Temple and Schur bounds for Fe₃ as a sulfide-bridged linear trimer

Sites 1, 3 are Fe³⁺ (s = 5/2); site 2 is Fe²⁺ (s = 2). H = Σ J Sᵢ·Sⱼ over 3 bonds (model values, cm⁻¹):
J = 280 on 1–2
J = 250 on 2–3
J = 200 on 1–3
Bound E(S), the lowest energy of total spin S, and find the ground state's spin.

Bounds are rounded outwards (lower ones down, upper ones up), and the terms of Schur's sum are rounded up. Errors and differences come from the printed numbers.

With S(…) summing spins, H is H₀ = 200 S₁·S₃ + 250 S(1,3)·S₂ plus V = 30 S₁·S₂. If S(1,3) has spin a, H₀ has Kambe's levels ε = −25 a(a+1) + 125 S(S+1) − 2500. Also 30 S₁·S₂ ≥ −30×2×(5/2 + 1) = −210.

By Weyl, a sector's nth level is at least its nth ε − 210; ρ is this bound for n = 2. Its first Kambe state has ⟨H⟩ = η ≥ E, where each bond of V adds J × projection factors × the dot product of the groups it joins. V's squared elements w to other states follow from 6j symbols, and only nonzero ones are listed. Temple gives E ≥ η − Σw/(ρ − η) if η < ρ. The Schur complement gives E ≥ L if L < ρ and Σ w/(ε − 210 − L) ≤ η − L.

S = 1, 3 multiplets: a = 3 at ε = −2550, 2 at −2400, 1 at −2300.
  η = −2550 + 30×(1/2)×(−8) = −2670, and ρ = −2610.
  To a = 2 at −2400: w = 30²×27/10 = 2430
  Temple: E ≥ −2670 − 2430/60 ≥ −2710.5.
  Schur: L = −2697.8 works, as 2430/87.8 ≤ 27.68 ≤ 27.8.

S = 0, 1 multiplet: a = 2 at ε = −2650.
  η = −2650 + 30×(1/2)×(−6) = −2740, which is E.

Diagonalization certifies −2682.49 ≤ E(1) ≤ −2682.48. Errors from that upper end, relative to η − E ≈ −2670 + 2682.48 = 12.48, with Schur and Ritz keeping the lowest Kambe states exactly:
  Weyl: ≥ −2760 (621%)
  Temple: ≥ −2710.5 (225%)
  1 state: ≥ −2697.8 (123%), ≤ −2670 (100%)
  2 states: ≥ −2683.26 (6.3%), ≤ −2681.75 (5.8%)
Second-order perturbation theory, −2670 − 2430/150 ≈ −2686.2, is too low by 30% of η − E.

For other spins Weyl gives E(2) ≥ −2460 from a = 4, E(3) ≥ −1960 from a = 5, E(4) ≥ −960 from a = 5, and no less for the rest. So S = 0 is lowest, by between −2682.49 + 2740 = 57.51 and −2682.48 + 2740 = 57.52 cm⁻¹.